A correlation in the Ising antiferromagnet on the Lieb lattice

The infinite Lieb lattice has sites A, B and C in each cell (x,y). The bonds are A–B, A–B(−1,0), A–C, A–C(0,−1) and their translates, where a bare letter means cell 0. Each site has a spin + or −, and δᵢⱼ is 1 for equal spins and 0 otherwise. The Boltzmann weight has a factor (1/4)^δᵢⱼ for each bond. Up to a shift of the energy's zero, that is H = −ΣJσᵢσⱼ with βJ = −0.693. Bound ⟨δᵢⱼ⟩ on sites A and B(−1,0), averaged over the lattice's symmetries, in any periodic Gibbs state.

Bounds are rounded outwards (lower ones down, upper ones up), and the gaps between them come from the printed numbers.

Averaging over lattice symmetries and reversing all spins keeps a state Gibbs. In a Gibbs state any finite set of free sites has Boltzmann probabilities given its boundary (the Dobrushin–Lanford–Ruelle equations), but the boundary's distribution is unknown. So any quantity's average lies between its least and greatest conditional mean, and terms that average to zero by symmetry may be added to it first. The tables give these conditional means, with one boundary state for each distinct row of means, and in each ⟨X⟩ is the wanted average.

Let site 0 = B be free, with the boundary 1 = A, 2 = A(1,0). Take X = (δ₀₁ + δ₀₂)/2.
boundary | odds +:− | X
++ | 1:16 | 1/17
+− | 1:1 | 1/2
X is least at ++, so ⟨X⟩ ≥ 1/17. X is greatest at +−, so ⟨X⟩ ≤ 1/2.

Let sites 0 = B(−1,0) and 1 = A be free, with the boundary 2 = A(−1,0), 3 = B, 4 = C, 5 = C(0,−1). Take X = δ₀₁ and Y = (δ₀₂ + δ₁₃ + δ₁₄ + δ₁₅)/4. By symmetry ⟨X⟩ = ⟨Y⟩.
boundary | odds ++:+−:−+:−− | X | Y | X + (2/11)(X − Y) | X − (1/3)(X − Y)
++++ | 1:256:16:256 | 257/529 | 77/529 | 0.548 | 0.372
+++− | 1:16:16:16 | 17/49 | 83/196 | 0.333 | 73/196
++−− | 1:1:16:1 | 2/19 | 23/76 | 29/418 | 0.171
+−−− | 16:1:256:1 | 17/274 | 23/1096 | 0.070 | 0.048
X + (2/11)(X − Y) is least at ++−−, so ⟨X⟩ ≥ 29/418. X − (1/3)(X − Y) is greatest at +++−, so ⟨X⟩ ≤ 73/196.

Let sites 0 = B(−1,0), 1 = A and 2 = B be free, with the boundary 3 = A(−1,0), 4 = C, 5 = C(0,−1), 6 = A(1,0). Take X = (δ₀₁ + δ₁₂)/2 and Y = (δ₁₄ + δ₁₅)/2. By symmetry ⟨X⟩ = ⟨Y⟩.
boundary | X | Y | X + (1/6)(X − Y) | X − (3/10)(X − Y)
++++ | 529/1313 | 289/1313 | 0.433 | 457/1313
+++− | 19/68 | 1/17 | 0.316 | 0.213
++−+ | 49/353 | 1/2 | 0.079 | 0.247
++−− | 19/68 | 1/2 | 0.243 | 0.346
+−−+ | 19/293 | 4/293 | 43/586 | 0.049
X + (1/6)(X − Y) is least at +−−+, so ⟨X⟩ ≥ 43/586. X − (3/10)(X − Y) is greatest at ++++, so ⟨X⟩ ≤ 457/1313.

Using every such identity gives a linear program for the boundary states' probabilities. Each row below adds one set of free sites, which replaces any that it contains. Gaps are relative to |⟨δᵢⱼ⟩ − 1/2|, the distance from random states, which is 0.330 at the Monte Carlo estimate ⟨δᵢⱼ⟩ ≈ 0.170.
region added | unknowns | ⟨δᵢⱼ⟩ ≥ | ⟨δᵢⱼ⟩ ≤ | gap | time
each single site | 6 | 0.058 | 0.500 | 134% | 0.02 s
B(−1,0), A | 6 | 0.069 | 0.373 | 92% | 0.02 s
B(−1,0), A, B | 5 | 0.074 | 0.347 | 83% | 0.01 s
C(0,−1), B(−1,0), A | 11 | 0.079 | 0.313 | 71% | 0.03 s
C(0,−1), B(−1,0), A, B | 6 | 0.079 | 0.280 | 61% | 0.02 s
C(0,−1), B(−1,0), A, B, C | 4 | 0.079 | 0.280 | 61% | 0.01 s
C(0,−1), B(−1,0), A, B, C, A(0,1) | 20 | 0.102 | 0.258 | 47% | 0.05 s
B(−1,0), A, B, C, B(−1,1), A(0,1), B(0,1) | 34 | 0.108 | 0.256 | 45% | 0.1 s
C(0,−1), B(−1,0), A, B, C, B(−1,1), A(0,1), B(0,1) | 20 | 0.112 | 0.247 | 41% | 0.1 s
C(0,−1), B(−1,0), A, B, C, B(−1,1), A(0,1), B(0,1), C(0,1) | 14 | 0.112 | 0.245 | 40% | 0.1 s

In row 10, the range is [0.097, 0.366] from one region and its own symmetries alone, the same with identities between single sites and [0.112, 0.245] with those between pairs. The largest shifts, in total variation, that each neighbour alone can cause in a site's distribution sum to as much as 4×15/34 ≈ 1.76, so Dobrushin's criterion does not apply. With the weight (1/4)^(δᵢⱼ) changed to w^(δᵢⱼ), row 10 gives [0.011, 0.208] at w = 1/10, [0.039, 0.221] at w = 1/6, [0.261, 0.299] at w = 2/5 and [0.373, 0.377] at w = 3/5.